Two electrons in an elliptic quantum dot

Two electrons in a trap with frequencies 1 and 3 have the relative Hamiltonian H = p² + ¼[x² + 9y²] + λ/r on ℝ², in oscillator units, with λ = 9. E₁ ≤ E₂ ≤ … are its singlet levels that are odd in x and odd in y.

Bounds, including ρ, are rounded outwards (lower ones down, upper ones up). Gaps come from the printed numbers.

At λ = 0, the levels (i + ½) + 3(j + ½), with i odd and j odd, begin with 6 at (1, 1), 8 at (3, 1), 10 at (5, 1), 12 at (1, 3), 12 at (7, 1) and 14 at (3, 3). The tangent 9/r ≥ 13.5/2.81 − 4.5r²/2.81³ takes 0.8112 off each squared trap frequency, leaving modes 0.4345 and 2.8616. So E₁ ≥ 9.748 from 4.8043 + 1.5 × 0.4345 + 1.5 × 2.8616 and E₂ ≥ 10.617 from 4.8043 + 3.5 × 0.4345 + 1.5 × 2.8616.

Trial functions are rᵏ sin lθ exp(−0.425r²), with θ the angle from the x axis and |l| ≤ k ≤ D. H sends rᵏ to (l² − k²)rᵏ⁻² + λrᵏ⁻¹ + (1.7k + 1.7)rᵏ + (1.5275 − 2 cos²θ)rᵏ⁺², and between l = 2, 4 and 6, cos²θ has diagonal 1/2, 1/2, 1/2 and couplings 1/4 and 1/4.

Levels rise with λ, and if Eₙ₊₁ ≥ ρ, a state with mean η < ρ and variance σ² proves Eₙ ≥ η − σ²/(ρ − η). So start from E₆ ≥ 14, and raise λ while the Ritz value of E₅ (D = 28) stays under that.
λ | Ritz values just below η | η − σ²/(ρ − η) | from here on
4 | 8.12, 9.82, 11.62, 13.46 | 13.9099 − (6.2×10⁻⁶)/(14 − 13.9099) | E₅ ≥ 13.909
5 | 8.58, 10.25, 12.01 | 13.8172 − 0.00014/(13.909 − 13.8172) | E₄ ≥ 13.815

At λ = 9, take ρ = 13.815. On the lowest three Ritz vectors, each negative eigenvalue μ of H − ρ against (H − ρ)² gives one of Lehmann's lower bounds ρ + 1/μ, from E₃ down. E₁'s gap is relative to its Coulomb shift 4.23.
D | functions | E₃ | E₂ | E₁ | σ² for E₁ | gap | time
4 | 4 | [10.47, 18.69] | ≤ 14.764 | ≤ 11.018 | 2.9 | – | 6 ms
6 | 9 | [10.73, 16.58] | [7.39, 13.08] | ≤ 10.494 | 1.5 | – | 8 ms
8 | 16 | [11.46, 14.96] | [10.05, 12.35] | ≤ 10.307 | 0.62 | – | 10 ms
12 | 36 | [11.88, 13.79] | [10.22, 11.92] | [−56.73, 10.24] | 0.051 | 1583% | 20 ms
16 | 64 | [12.23, 13.56] | [11.776, 11.870] | [10.23125, 10.23204] | 0.0018 | 0.019% | 30 ms
24 | 144 | [13.5295, 13.5329] | [11.866935, 11.866956] | [10.23195216, 10.23195237] | 7.2×10⁻⁷ | 5.0×10⁻⁶% | 0.098 s
32 | 256 | [13.5328241, 13.5328260] | [11.866954475, 11.866954482] | [10.231952349, 10.231952350] | 1.3×10⁻¹⁰ | 2.4×10⁻⁸% | 0.23 s
For E₁ alone, ρ = 10.617 would have served too. E₁'s trial state has weights 0.4409, 0.3818, 0.1371, 0.0328, 0.0062, 0.0010, 0.0001 in l = 2, 4, 6, 8, 10, 12, 14, and under 0.0001 in each other l.